The low levels of Li₂H₁₀¹⁵⁺ as an eclipsed pentagonal dumbbell

Nucleus 1 (charge 3) is at (0,0,0.48); nucleus 2 (charge 3) is at (0,0,−0.48); nuclei 3–7 (charge 1) are at height z = 0.96, 0.68 from the z axis, at azimuths 0°, 72°, …, 288°; nuclei 8–12 (charge 1) are at height z = −0.96, 0.68 from the z axis, at azimuths 0°, 72°, …, 288°. They are held fixed. An electron in ℝ³, at distances r₁, …, r₁₂ from them, has H = −½Δ − 3/r₁ − 3/r₂ − 1/r₃ − … − 1/r₁₂ in atomic units. Which levels lie below −8.82, and in what order?

Bounds are rounded outwards (lower ones down, upper ones up). Gaps come from the printed bounds.

The point group D₅h makes the sites within {1,2} and {3–12} equivalent. Its 8 symmetry sectors are named here by a function that belongs to each, about the centroid, (s) being the invariant one and φ the azimuth; (x,y), (xy), (xz) and (xyz) are 2-fold. The second level of (s) is called 2(s). One s orbital on each of the 12 sites spans 2×(s), (x,y), 2×(z), (xy), (xz) and (xyz), and the 36 p orbitals span 3×(s), 4×(x,y), 3×(z), 3×(xy), 4×(xz), 3×(xyz), (sin 5φ) and (z sin 5φ).

The table gives the distances Rᵢⱼ and, from their unrounded values, the potential of the other charges Zⱼ and ⟨H⟩ (rounded up) in each nucleus's own 1s orbital.
site | to 1,2 | to 3–12 | Σ Zⱼ/Rᵢⱼ | 1s energy
1 | 0.96 | 0.832 (×5), 1.59 (×5) | 12.3 | −16.5
3 | 0.832, 1.59 | 0.799 (×2), 1.29 (×2), 1.92, 2.08 (×2), 2.32 (×2) | 11.9 | −9.64

By Birman–Schwinger, the levels below −(4.2)²/2 are as many as the eigenvalues above 4.2 of Σ ZᵢPᵢₙ/n, where Zᵢ is site i's charge and Pᵢₙ projects on its shell n of Sturmians (hydrogen orbitals with exponent 4.2) in the inner product of −½Δ + 8.82. Past shell N, replacing 1/n by 0 can only lower that count, and by 1/(N+1) only raise it. The larger count is finite once 16/(N+1) < 4.2, from N = 3 on. Interval arithmetic gives these numbers of levels in each sector, and of states in all:
N | (s) | (x,y) | (z) | (xz) | others | states | time
2 | ≥1 | ≥0 | ≥0 | ≥0 | ≥0 | ≥1 | 20 ms
3 | 1–7 | 0–5 | 1–6 | 0–5 | 0–8 | 2–49 | 60 ms
4 | 1–3 | 1–2 | 1–3 | 0–1 | 0–2 | 4–16 | 80 ms
6 | 2–3 | 1 | 1–2 | 1 | 0 | 7–9 | 0.1 s
8 | 3 | 1 | 2 | 1 | 0 | 9 | 0.3 s
So exactly 9 states, not counting spin, lie below −8.82.

Moving the exponent from 4.2 until a count changes encloses each level E.
level | N=4 (0.2 s) | N=8 (0.5 s) | N=13 (4.7 s) | functions | last gap/(−E)
1(s) | [−18.6, −14.6] | [−17.38, −17.06] | [−17.293, −17.223] | 588 | 0.4%
2(s) | [−12.6, −7.7] | [−11.33, −11.16] | [−11.299, −11.283] | 588 | 0.1%
3(s) | [−11.4, −6.6] | [−9.69, −9.30] | [−9.580, −9.514] | 588 | 0.7%
1(x,y) | [−12.3, −9.2] | [−11.596, −11.506] | [−11.5836, −11.5770] | 983 | 0.06%
1(z) | [−17.6, −11.7] | [−15.79, −15.37] | [−15.676, −15.579] | 588 | 0.6%
2(z) | [−12.3, −5.7] | [−10.14, −9.54] | [−9.996, −9.896] | 588 | 1%
1(xz) | [−11.6, −6.8] | [−10.36, −10.15] | [−10.324, −10.310] | 983 | 0.1%
Of 17 pairs of levels in different sectors, these columns order 5, 16 and 17. N = 13 proves 1(s) < 1(z) < 1(x,y) < 2(s) < 1(xz) < 2(z) < 3(s).

The first excitation, to 1(z), costs between 1.54 and 1.72.

With all lengths times 0.5, N = 13 gives 1(s) in [−28.708, −28.683], 1(z) in [−23.122, −23.094], 1(x,y) in [−17.6328, −17.6289], 2(s) in [−15.424, −15.405], 1(xz) in [−13.6089, −13.5995], 2(z) in [−11.783, −11.740] and 3(s) in [−12.882, −12.867]. So on the way 2(z) crosses 3(s).